Frustrating spins 1 on a centred tetrahedron

All 5 sites have spin s = 1. H = Σ J Sᵢ·Sⱼ over 10 bonds:
J = 4 on 1–2, 2–3, 2–4
J = 1 on 2–5
J = x on 1–3, 1–4, 1–5, 3–4, 3–5, 4–5
As x rises from 0, bound the first point x* at which the ground state's total spin changes.

Bounds are rounded outwards (lower ones down, upper ones up), and the intercepts and slopes of the states' lines are rounded up. Percentages come from the printed bounds.

Write H = A + xB. For x ≤ 0, Lieb–Mattis applies to the sublattices {1,3,4,5} and {2}, of spins 4×1 = 4 and 1, so S = 3. Let E be the lowest energy with S = 3, and F that of the other 5 sectors. Certified diagonalization (<0.1 s) gives, at x = 0:
S | multiplets | energy ≥ | slope ⟨B⟩ ≤
0 | 6 | −11.001 | −2.999
1 | 15 | −15.001 | −0.999
2 | 15 | −15.745 | 1.806
3 | 10 | −16.767 | 5.838
4 | 4 | −3.811 | 5.857
5 | 1 | 12.999 | 6.001

Split B into solvable pieces, with S(…) summing spins:
  0.5 S(1,3,4,5)² ≥ 0
Subtract the squares' s(s+1) terms, 2×2 = 4. So B ≥ −4. By Weyl, F ≥ −15.745 − 4x while E's state at x = 0 gives E ≤ −16.766 + 5.838x, so x* ≥ 1.021/9.838 ≥ 0.103.

E and F are concave, so they lie above their chords and below their states' lines ⟨A⟩ + x⟨B⟩. The spin holds while one of E's lines is under F's chords, and has changed once one of F's lines is under E's chords. A coarse scan first finds the spin changed at x = 0.5, so start there.
x = 0.5: E ≥ −13.863 with line −16.749 + 5.775x, and F ≥ −15.501 (S = 1) with line −14.999 − 0.999x.
  −16.766 + 5.838x minus F's chord is −1.021 at 0 and 1.654 at 0.5, so x* ≥ 0.5×1.021/2.675 ≥ 0.190.
  S = 2's line from x = 0, −15.744 + 1.806x, minus E's chord is 1.023 at 0 and −0.978 at 0.5, so x* ≤ 0.5×1.023/2.001 ≤ 0.256.
x = 0.22: E ≥ −15.486 with line −16.764 + 5.814x, and F ≥ −15.35 (S = 2) with line −15.742 + 1.784x.
  [0, 0.22] is safe: at worst, at 0.22, −15.484 < −15.350.
  −16.764 + 5.814x minus F's chord is −0.13492 at 0.22 and 1.644 at 0.5, so x* ≥ 0.22 + 0.28×0.13492/1.77892 ≥ 0.241.
  −15.742 + 1.784x minus E's chord is 0.13648 at 0.22 and −0.987 at 0.5, so x* ≤ 0.22 + 0.28×0.13648/1.12348 ≤ 0.255.
x = 0.26: E ≥ −15.2528 with line −16.763 + 5.8087x, and F ≥ −15.2786 (S = 2) with line −15.7409 + 1.7786x.
  −16.763 + 5.8087x minus F's chord is −0.135086 at 0.22 and 0.025862 at 0.26, so x* ≥ 0.22 + 0.04×0.135086/0.160948 ≥ 0.2535.
  −15.7409 + 1.7786x minus E's chord is 0.136392 at 0.22 and −0.025664 at 0.26, so x* ≤ 0.22 + 0.04×0.136392/0.162056 ≤ 0.2537.

So 0.2535 ≤ x* ≤ 0.2537. The width is 0.079% of the lower end, and Weyl's bound reached 41% of that end. To first order in x, S = 2 would cross at (−15.745 + 16.767)/(5.838 − 1.806) ≈ 0.253. Classical spins start to cant near 0.308. Further diagonalization finds a ground state with S = 2 at x = 0.255; S = 1 at x = 0.5, 1 and 1.5; S = 0 or 1 (tied to rounding) at x = 2; S = 0 at x = 3 and 5; S = 1 at x = 10.